Delsarte–Yudin bounds for 99 particles on the sphere S⁴ with the logarithmic repulsion −ln r

N = 99 classical particles lie on the unit sphere in ℝ⁵, and r is the chord between two. The energy E sums −ln r over all 4851 pairs, and E₀ is its minimum.

Bounds are rounded outwards (lower ones down, upper ones up). Gaps come from the printed bounds, and shares of the gap are rounded so that they add up.

With t = x·y = 1 − r²/2, a pair has f(t) = −½ ln(2 − 2t). The zonal polynomials of S⁴ are P₁ = t, P₂ = (5t² − 1)/4, P₃ = (7t³ − 3t)/4, P₄ = (21t⁴ − 14t² + 1)/8, P₅ = (33t⁵ − 30t³ + 5t)/8, P₆ = (429t⁶ − 495t⁴ + 135t² − 5)/64, … By the addition theorem, each structure factor S_k = 1 + (2/99) Σ_pairs P_k(t) is a sum of squares. For h = Σ c_k P_k,
E = 4900.5 c₀ − 49.5 h(1) + Σ_pairs (f − h) + 49.5 Σ_(k≥1) c_k S_k,
so E₀ ≥ 4900.5 c₀ − 49.5 h(1) if h ≤ f and c₁, c₂, … ≥ 0.

Where should h touch f? The uniform moments are ⟨t^j⟩ = 0, 1/5, 0, 3/35, 0, 1/21, 0, 1/33, … If S₁ to S_m vanished, a particle's 98 partners would have Σ t^j = 99⟨t^j⟩ − 1 = −1, 94/5, −1, 262/35, −1, 26/7, −1, 2, … up to j = m. Rule m, the Gauss or Radau quadrature for these sums, puts w partners at each root t of a polynomial. As f's derivatives are nonnegative, its Hermite interpolant there is an h ≤ f. Each has c_k ≥ 0, and proves E₀ ≥ 49.5 Σ w f. The last column is the rule's own 1 + Σ w P_(m+1)(t), which no real configuration can make negative. All entries are calculated from the unrounded t and w.
m | polynomial | t (w) | f(t) | lower bound | S_(m+1)
1 | 98t + 1 | −0.010 (98) | −0.3516 | −1706 | −23
2 | (t + 1)(485t − 89) | −1 (16.04), 0.184 (81.96) | −0.6931, −0.2452 | −1546 | −25
3 | 465t² + 20t − 89 | −0.460 (47.74), 0.417 (50.26) | −0.5356, −0.07721 | −1457.8 | −10
4 | (t + 1)(623t² − 138t − 89) | −1 (4.66), −0.283 (55.16), 0.505 (38.19) | −0.6931, −0.4712, 0.004633 | −1437.5 | −10
5 | 553t³ + 70t² − 217t − 10 | −0.671 (21.17), −0.046 (50.54), 0.590 (26.29) | −0.6033, −0.3689, 0.09947 | −1425.68 | −4.5
6 | (t + 1)(1449t³ − 203t² − 483t + 29) | −1 (1.7), −0.542 (28.76), 0.059 (45.72), 0.623 (21.81) | −0.6931, −0.5633, −0.3161, 0.1416 | −1422.74 | −3.4
7 | 1029t⁴ + 420t³ − 546t² − 140t + 29 | −0.803 (8.42), −0.388 (31.15), 0.141 (39.25), 0.642 (19.17) | −0.6414, −0.5104, −0.2706, 0.1670 | −1421.680 | 0.61
At m = 8 the rule needs w = −1.0 at t = −1. Rule 7 has S₉ = 5.7, S₁₀ = 1.7, S₁₁ = −2.9, S₁₂ = 0.94, S₁₃ = 1.6.

For an explicit h of degree 5, round the nodes to −0.7, −0.7, 0, 0, 0.6, 0.6 (doubled where h is tangent). Calculated unrounded and shown to 5 decimals, f's divided differences are
order 0: −0.61189, −0.61189, −0.34657, −0.34657, 0.11157, 0.11157
order 1: 0.29412, 0.37902, 0.5, 0.76358, 1.25
order 2: 0.12129, 0.17283, 0.43929, 0.81071
order 3: 0.07363, 0.20497, 0.61902
order 4: 0.10103, 0.3185
order 5: 0.16728
h = −0.61189 + 0.29412(t + 0.7) + 0.12129(t + 0.7)² + 0.07363(t + 0.7)²t + 0.10103(t + 0.7)²t² + 0.16728(t + 0.7)²t²(t − 0.6)
= −0.34657 + 0.5t + 0.22469t² + 0.15653t³ + 0.23486t⁴ + 0.16728t⁵
= −0.2815 + 0.60691 P₁ + 0.30501 P₂ + 0.17634 P₃ + 0.08947 P₄ + 0.04055 P₅.
Here f − h = (t + 0.7)²t²(t − 0.6)² f⁽⁶⁾(ξ)/720 ≥ 0, h(1) = 0.9368 and E₀ ≥ −1425.9.

Rule 7 violates S₁₁ ≥ 0. Linear programs go further, with h ≤ f proved in interval arithmetic.
degree | k > 7 held at S_k ≈ 0 | nearest shells t (w) with w ≥ 0.01, uncertified | lower bound | next S_k ≤ −0.002 (k ≤ 24) | seconds
11 | 11 | −0.236 (22.31), 0.175 (34.6), 0.646 (18.52) | −1421.542 | S₁₂ = −1.0 | 0.08
12 | 11, 12 | −0.162 (19.04), 0.185 (32.39), 0.647 (18.42) | −1421.531 | S₁₃ = −0.64 | 0.07
13 | 11, 12, 13 | −0.049 (16.76), 0.207 (27.73), 0.648 (18.2) | −1421.501 | S₂₁ = −0.042 | 0.07
21 | 11, 12, 13, 21 | −0.041 (16.59), 0.208 (27.37), 0.648 (18.2) | −1421.501 | – | 0.1

The best of 691 numerical descents has, numerically, 99 inequivalent sites, with t from −0.943 to 0.741. Its verified energy gives −1421.501 ≤ E₀ ≤ −1421.029. Random positions average −1341.21, so the correlation energy (the amount that the upper bound saves) is 79.82. Relative to the correlation energy, the gap is 357% at degree 1, 157% at 2, 46% at 3, 21% at 4, 5.8% at 5, 2.1% at 6, 0.82% at 7, 0.64% at 11, 0.63% at 12, 0.59% at 13 and 0.59% at 21.

Of the remaining gap of 0.472, Σ (f − h) supplies 45.4% (all shares are uncertified, and from unrounded values). Here the trial's pairs are assigned to the relaxed optimum's nearest shell in t:
r | partners, relaxed | partners, trial | share of gap
0.839 | 18.2 | 19.13 | 37.3%
1.258 | 27.4 | 24.81 | 3.2%
1.443 | 16.6 | 19.13 | 0.1%
1.642 | 17.5 | 15.31 | under 0.1%
1.763 | 12.8 | 14.18 | 0.2%
1.920 | 5.48 | 5.43 | 4.6%
The S_k supply 54.6%, with 7.6% from those that the next table leaves out. Forbidding P_k at degree 21 adds the last column to the relative gap. A 0 means zero within the solvers' tolerance.
k | c_k | relaxed S_k | trial S_k | share of gap | loss
1 | 0.613 | 0 | 0 | 0% | 1600%
2 | 0.321 | 0 | 3.0×10⁻⁵ | 0.1% | 299%
5 | 0.0670 | 0 | 0.0050 | 3.5% | 17%
6 | 0.0298 | 0 | 0.025 | 7.9% | 4.5%
7 | 0.0101 | 0 | 0.17 | 18.0% | 1.1%
8 | 0 | 1.5 | 2.0 | 0% | 0
9 | 0 | 4.1 | 3.0 | 0% | 0
10 | 0 | 1.1 | 0.75 | 0% | 0
11 | 0.00233 | 0 | 0.38 | 9.4% | 0.21%
13 | 0.00108 | 0 | 0.71 | 8.1% | 0.035%

No slack term can exceed the gap, so a ground state has every r ≥ 0.23 (by interval bounds on the last f − h; the trial's least is 0.719) and S₁ ≤ 0.472/(49.5c₁) ≤ 0.016, or |Σx| ≤ 1.3.